Exactly solvable pieces for the spin-3/2 Heisenberg model on the trellis lattice with the diagonals of its squares, J = (3/4, 1/3, 2/3, 1)

Spins 3/2 sit on the infinite trellis lattice with the diagonals of its squares. Its 2D cell has two sites (A1, A2), and A1(1,0) is A1 shifted by (1,0) cells. Each cell's seven bonds form four symmetry classes:
class 1, J₁ = 3/4: A1–A1(1,0), A2–A2(1,0) (making chains)
class 2, J₂ = 1/3: A1–A2(0,−1), A1–A2(1,−1) (making chains)
class 3, J₃ = 2/3: A1–A2 (making dimers)
class 4, J₄ = 1: A1–A2(1,0), A1–A2(−1,0) (diagonals, making chains)
H = Σ J Sᵢ·Sⱼ counts each bond once, with ħ = 1. Bound the ground-state energy per site, e.

Decimal bounds are rounded outwards (lower ones down, upper ones up). Gaps and percentages come from the printed numbers.

Let cₖ be the mean of ⟨S·S⟩ over class k. The classes have 1, 1, 1/2 and 1 bonds per site, so e = (3/4)c₁ + (1/3)c₂ + (1/3)c₃ + c₄. An operator inequality on a small piece, averaged over its symmetry copies, constrains c₁, c₂, c₃ and c₄ in any state. Minimizing e under such constraints gives a lower bound. A piece's sites are numbered as listed, and a sum of spins shares its letter with its quantum number.

Single bonds allow −15/4 ≤ c₁, c₂, c₃, c₄ ≤ 9/4, so e ≥ −145/16, with the optimum c = (−15/4, −15/4, −15/4, −15/4).

Stars.
(a) On the four-arm star {A1, A2(1,0), A2(−1,0), A2(0,−1), A2(1,−1)}, K = S₂+S₃+S₄+S₅ and T = S₁+K give S₁·K = (1/2)T(T+1) − (1/2)K(K+1) − 15/8, with minimum −21/2 at (K, T) = (6, 9/2) (next −9 at (5, 7/2), then −15/2 at (4, 5/2)). Its bonds 1–4, 1–5 (class 2) and 1–2, 1–3 (class 4) give 2c₂ + 2c₄ ≥ −21/2, which the last optimum's −15 violates.
(b) On the five-arm star {A1, A2, A1(1,0), A1(−1,0), A2(1,0), A2(−1,0)}, K = S₂+…+S₆ and T = S₁+K give S₁·K = (1/2)T(T+1) − (1/2)K(K+1) − 15/8, with minimum −51/4 at (K, T) = (15/2, 6) (next −45/4 at (13/2, 5), then −39/4 at (11/2, 4)). Its bonds 1–3, 1–4 (class 1), 1–2 (class 3) and 1–5, 1–6 (class 4) give 2c₁ + c₃ + 2c₄ ≥ −51/4, which the last optimum's −75/4 violates.
(c) On the six-arm star {A1, A1(1,0), A1(−1,0), A2(1,0), A2(−1,0), A2(0,−1), A2(1,−1)}, K = S₂+…+S₇ and T = S₁+K give S₁·K = (1/2)T(T+1) − (1/2)K(K+1) − 15/8, with minimum −15 at (K, T) = (9, 15/2) (next −27/2 at (8, 13/2), then −12 at (7, 11/2)). Its bonds 1–2, 1–3 (class 1), 1–6, 1–7 (class 2) and 1–4, 1–5 (class 4) give 2c₁ + 2c₂ + 2c₄ ≥ −15, which the last optimum's −45/2 violates.
By (a), (b) and (c), e = (1/8)(2c₂ + 2c₄) + (1/3)(2c₁ + c₃ + 2c₄) + (1/24)(2c₁ + 2c₂ + 2c₄) ≥ −21/16 − 17/4 − 5/8 = −99/16, now at c = (−9/4, −9/4, −9/4, −3).

Simplices.
(d) On the triangle {A1, A1(−1,0), A2(0,−1)}, T = S₁+S₂+S₃ gives S₁·S₂ + S₁·S₃ + S₂·S₃ = (1/2)T(T+1) − 45/8, with minimum −21/4 at T = 1/2 (next −15/4 at 3/2, then −5/4 at 5/2). Its bonds 1–2 (class 1) and 1–3, 2–3 (class 2) give c₁ + 2c₂ ≥ −21/4, which the last optimum's −27/4 violates.
(e) On the tetrahedron {A1, A2, A1(1,0), A2(1,0)}, T = S₁+S₂+S₃+S₄ gives S₁·S₂ + S₁·S₃ + S₁·S₄ + S₂·S₃ + S₂·S₄ + S₃·S₄ = (1/2)T(T+1) − 15/2, with minimum −15/2 at T = 0 (next −13/2 at 1, then −9/2 at 2). Its bonds 1–3, 2–4 (class 1), 1–2, 3–4 (class 3) and 1–4, 2–3 (class 4) give 2c₁ + 2c₃ + 2c₄ ≥ −15/2, which the last optimum's −15 violates.
The new optimum also rests on pieces of an earlier kind.
(f) On the two-arm star {A1, A2(1,0), A2(−1,0)}, K = S₂+S₃ and T = S₁+K give S₁·K = (1/2)T(T+1) − (1/2)K(K+1) − 15/8, with minimum −6 at (K, T) = (3, 3/2) (next −9/2 at (2, 1/2), then −7/2 at (3, 5/2)). Its two bonds of class 4 give 2c₄ ≥ −6, which the last optimum's −6 just meets.
(g) On the three-arm star {A1, A1(1,0), A2(1,0), A2(−1,0)}, K = S₂+S₃+S₄ and T = S₁+K give S₁·K = (1/2)T(T+1) − (1/2)K(K+1) − 15/8, with minimum −33/4 at (K, T) = (9/2, 3) (next −27/4 at (7/2, 2), then −21/4 at (5/2, 1)). Its bonds 1–2 (class 1) and 1–3, 1–4 (class 4) give c₁ + 2c₄ ≥ −33/4, which the last optimum's −33/4 just meets.
By (f), (g), (d) and (e), e = (1/12)(2c₄) + (1/4)(c₁ + 2c₄) + (1/6)(c₁ + 2c₂) + (1/6)(2c₁ + 2c₃ + 2c₄) ≥ −1/2 − 33/16 − 7/8 − 5/4 = −75/16, now at c = (−9/4, −3/2, 3/2, −3).

Complete multipartite pieces gain nothing, as c = (−9/4, −3/2, 3/2, −3) still satisfies all 6 inequalities kept for these pieces, which aren't listed here.

Pieces with weighted inner bonds.
(h) On the bow tie {A1, A1(1,0), A2(1,0), A1(−1,0), A2(−1,0)}, K = S₂+S₃, L = S₄+S₅, M = K+L and T = S₁+M give 2S₁·M + S₄·S₅ + S₂·S₃ = T(T+1) − M(M+1) + (1/2)L(L+1) + (1/2)K(K+1) − 45/4, with minimum −33/2 at (K, L, M, T) = (2, 2, 4, 5/2), (2, 3, 5, 7/2) and (3, 3, 6, 9/2) (next −31/2 at (1, 2, 3, 3/2) and (1, 3, 4, 5/2)), up to swapping like groups of sites. Its bonds 1–2, 1–4 (class 1), 2–3, 4–5 (class 3) and 1–3, 1–5 (class 4), counted with their weights, give 4c₁ + 2c₃ + 4c₄ ≥ −33/2, which the last optimum's −18 violates.
(i) On the 5-site piece {A1, A2(1,0), A2(−1,0), A1(1,0), A2(1,−1)}, K = S₄+S₅, L = S₂+S₃+K and T = S₁+L give 4S₁·L + 3S₄·S₅ = 2T(T+1) − 2L(L+1) + (3/2)K(K+1) − 75/4, with minimum −153/4 at (K, L, T) = (1, 4, 5/2) and (2, 5, 7/2) (next −141/4 at (0, 3, 3/2) and (3, 6, 9/2)). Its bonds 1–4 (class 1), 1–5, 4–5 (class 2) and 1–2, 1–3 (class 4), counted with their weights, give 4c₁ + 7c₂ + 8c₄ ≥ −153/4, which the last optimum's −87/2 violates.
(j) On the 6-site piece {A1, A2, A1(1,0), A2(1,0), A1(−1,0), A2(−1,0)}, K = S₃+S₄, L = S₅+S₆, M = K+L and T = S₁+S₂+M give S₁·S₂ + S₁·M + S₂·M + S₅·S₆ + S₃·S₄ = (1/2)T(T+1) − (1/2)M(M+1) + (1/2)L(L+1) + (1/2)K(K+1) − 45/4, with minimum −57/4 at (K, L, M, T) = (2, 2, 4, 1), (2, 3, 5, 2) and (3, 3, 6, 3) (next −53/4 at (1, 2, 3, 0) and (1, 3, 4, 1)), up to swapping like groups of sites. Its four class-1, three class-3 and four class-4 bonds give 4c₁ + 3c₃ + 4c₄ ≥ −57/4, which the last optimum's −33/2 violates.
By (f), (h), (i) and (j), e = (5/168)(2c₄) + (29/336)(4c₁ + 2c₃ + 4c₄) + (1/21)(4c₁ + 7c₂ + 8c₄) + (3/56)(4c₁ + 3c₃ + 4c₄) ≥ −5/28 − 319/224 − 51/28 − 171/224 = −67/16, now at c = (−9/4, −3/4, 9/4, −3).

Trial states give upper bounds.
Point the spins in a plane, with A1 at 0°, A2 at 0°, and turn them by 175° and 265° per cell along the two axes. Then c₁ = (9/4)cos 175°, c₂ = (9/8)cos 90° + (9/8)cos 95°, c₃ = (9/4)cos 0° and c₄ = (9/4)cos 175°, so e ≤ −3.2052.
Put the whole cell up, reversing with each step along the first axis. Then 2 of 2, 1 of 2, 0 of 1 and 2 of 2 bonds are antiparallel, so c = (−9/4, 0, 9/4, −9/4) and e ≤ −51/16 = −3.1875.
On each antiparallel bond of class 1 or 4, with i up and j down, now apply exp(−2iθ SˣᵢSʸⱼ), and write s = sin θ, u = cos θ. These gates commute, and a partner of spin S shortens a site's mean spin by u^(2S). Summing 2S over a site's partners gives m = 12. With g = uᵐ⁻¹, a gated bond's ⟨S·S⟩ is multiplied by gᵢgⱼ + s(gᵢ + gⱼ), and any other's by u^(2S) for each partner that its ends don't share:
  c₁ = −(9/4)u²² − (9/2)su¹¹
  c₂ = 0
  c₃ = 9/4
  c₄ = −(9/4)u²² − (9/2)su¹¹
At s = 0.09, c ≈ (−2.4447, 0, 2.25, −2.4447) and e ≤ −3.5282.

Each row keeps the pieces above it, except in the last column. Gaps run from the exact fractions above to the −3.5282 of the gated state, relative to its magnitude.
pieces added | inequalities kept for these pieces (the strongest for each left side) | e ≥ | gap | e ≥ from these and single bonds
single bonds | 8 | −9.0625 | 157% | −9.0625
stars | 36 | −6.1875 | 75% | −6.1875
simplices | 2 | −4.6875 | 33% | −5.1875
complete multipartite pieces | 6 | −4.6875 | 33% | −6.5000
pieces with weighted inner bonds | 683 | −4.1875 | 19% | −4.1875
The last column also rests on:
  2c₁ + 2c₃ ≥ −12, from equal weights on the square {A1, A2(1,0), A2, A1(1,0)} (opposite corners first)
  2c₁ + 2c₂ ≥ −12, from equal weights on the square {A1, A2(0,−1), A1(−1,0), A2(1,−1)} (opposite corners first)
  2c₂ + 2c₃ + 2c₄ ≥ −33/2, from equal weights on the complete bipartite graph of 2 + 3 sites {A1, A1(1,0), A2, A2(1,0), A2(1,−1)}
  4c₁ + 4c₄ ≥ −21, from equal weights on the complete bipartite graph of 2 + 4 sites {A1, A2, A1(1,0), A1(−1,0), A2(1,0), A2(−1,0)}
  2c₁ + c₃ + 4c₄ ≥ −57/4, from weights 2 (1–2, 1–3, 1–4) and 1 (3–4) on the tailed triangle {A1, A2(−1,0), A1(1,0), A2(1,0)}
  for simplices, e = (1/4)(−c₃) + (5/12)c₄ + (1/6)(c₁ + 2c₂) + (7/24)(2c₁ + 2c₃ + 2c₄) ≥ −9/16 − 25/16 − 7/8 − 35/16 = −83/16
  for complete multipartite pieces, e = (1/72)(2c₁ + 2c₃) + (1/72)(2c₁ + 2c₂) + (11/72)(2c₂ + 2c₃ + 2c₄) + (25/144)(4c₁ + 4c₄) ≥ −1/6 − 1/6 − 121/48 − 175/48 = −13/2
  for pieces with weighted inner bonds, e = (5/168)(2c₁ + c₃ + 4c₄) + (1/14)(4c₁ + 2c₃ + 4c₄) + (1/21)(4c₁ + 7c₂ + 8c₄) + (3/56)(4c₁ + 3c₃ + 4c₄) ≥ −95/224 − 33/28 − 51/28 − 171/224 = −67/16
Of the inequalities kept in all rows together, 712 aren't printed above, as no bound in the table needs them.

So −4.1875 ≤ e ≤ −3.5282. The gated state leaves slack 1.1106 in (f), 1.4424 in (h), 8.9136 in (i) and 1.4424 in (j). Multiplied by 5/168, 29/336, 1/21 and 3/56, that is 5%, 19%, 64% and 12% of the gap of 0.6593. With e ≤ −3.5282, single bonds and the lettered inequalities force c₁ ≤ 1.133; −2.923 ≤ c₂ ≤ 1.228; c₃ ≥ −2.017; −3.000 ≤ c₄ ≤ −0.988.